An entropy bound for a polygonal well

(a) A particle in the plane has H = −∇² + N (ħ²/2m = 1), where N = max[2y − 3x, −3x − y, −2y, x]. Enclose its lowest energy E₀.
(b) As in (a), with N = max[2y − 3x, −3x − y, −2y, 4x].
(c) As in (a), with N = max[2y − 3x, −3x − y, −2y, 6x].

Bounds are rounded outwards (lower ones down, upper ones up). Percentage gaps come from the rounded numbers as printed.

(a) Cut the polygon N ≤ 1 into triangles from the origin. The polygon's sides are
  2y − 3x = 1 from (1, 2) to (−1/3, 0): area 1/3, |∇N|² = 13
  −3x − y = 1 from (−1/3, 0) to (−1/6, −1/2): area 1/12, |∇N|² = 10
  −2y = 1 from (−1/6, −1/2) to (1, −1/2): area 7/24, |∇N|² = 4
  x = 1 from (1, −1/2) to (1, 2): area 5/4, |∇N|² = 1
So its area is A = 1/3 + 1/12 + 7/24 + 5/4 = 47/24, and |∇N|² has the mean μ = (13/3 + 5/6 + 7/6 + 5/4)/(47/24) = 182/47.

The logarithmic Sobolev inequality and Gibbs's principle give βE₀ ≥ 2 + ln(πβ/Z) for every β > 0, where Z = ∫exp(−βN) = 2A/β². The best β makes the right side 3. The logarithmic Sobolev bound is E₀ ≥ 3(π/(2eA))^(1/3) = 3(12π/(47e))^(1/3) > 1.99.

The state exp(−aN²/2) has the energy μa + √(π/(4a)). The best width of the trial state gives E₀ ≤ 3(πμ/16)^(1/3) = 3(91π/376)^(1/3) < 2.74.

So 1.99 ≤ E₀ ≤ 2.74, a gap of 27% of the upper bound. A grid gives about 2.20 (uncertified).

(b) The polygon's sides are
  2y − 3x = 1 from (1/4, 7/8) to (−1/3, 0): area 7/48, |∇N|² = 13
  −3x − y = 1 from (−1/3, 0) to (−1/6, −1/2): area 1/12, |∇N|² = 10
  −2y = 1 from (−1/6, −1/2) to (1/4, −1/2): area 5/48, |∇N|² = 4
  4x = 1 from (1/4, −1/2) to (1/4, 7/8): area 11/64, |∇N|² = 16
So its area is A = 7/48 + 1/12 + 5/48 + 11/64 = 97/192, and |∇N|² has the mean μ = (91/48 + 5/6 + 5/12 + 11/4)/(97/192) = 1132/97.

The logarithmic Sobolev bound is E₀ ≥ 3(π/(2eA))^(1/3) = 3(96π/(97e))^(1/3) > 3.13.

The best width of the trial state gives E₀ ≤ 3(πμ/16)^(1/3) = 3(283π/388)^(1/3) < 3.96.

So 3.13 ≤ E₀ ≤ 3.96, a gap of 21% of the upper bound. A grid gives about 3.39 (uncertified).

(c) The polygon's sides are
  2y − 3x = 1 from (1/6, 3/4) to (−1/3, 0): area 1/8, |∇N|² = 13
  −3x − y = 1 from (−1/3, 0) to (−1/6, −1/2): area 1/12, |∇N|² = 10
  −2y = 1 from (−1/6, −1/2) to (1/6, −1/2): area 1/12, |∇N|² = 4
  6x = 1 from (1/6, −1/2) to (1/6, 3/4): area 5/48, |∇N|² = 36
So its area is A = 1/8 + 1/12 + 1/12 + 5/48 = 19/48, and |∇N|² has the mean μ = (13/8 + 5/6 + 1/3 + 15/4)/(19/48) = 314/19.

The logarithmic Sobolev bound is E₀ ≥ 3(π/(2eA))^(1/3) = 3(24π/(19e))^(1/3) > 3.40.

The best width of the trial state gives E₀ ≤ 3(πμ/16)^(1/3) = 3(157π/152)^(1/3) < 4.45.

So 3.40 ≤ E₀ ≤ 4.45, a gap of 24% of the upper bound. A grid gives about 3.72 (uncertified).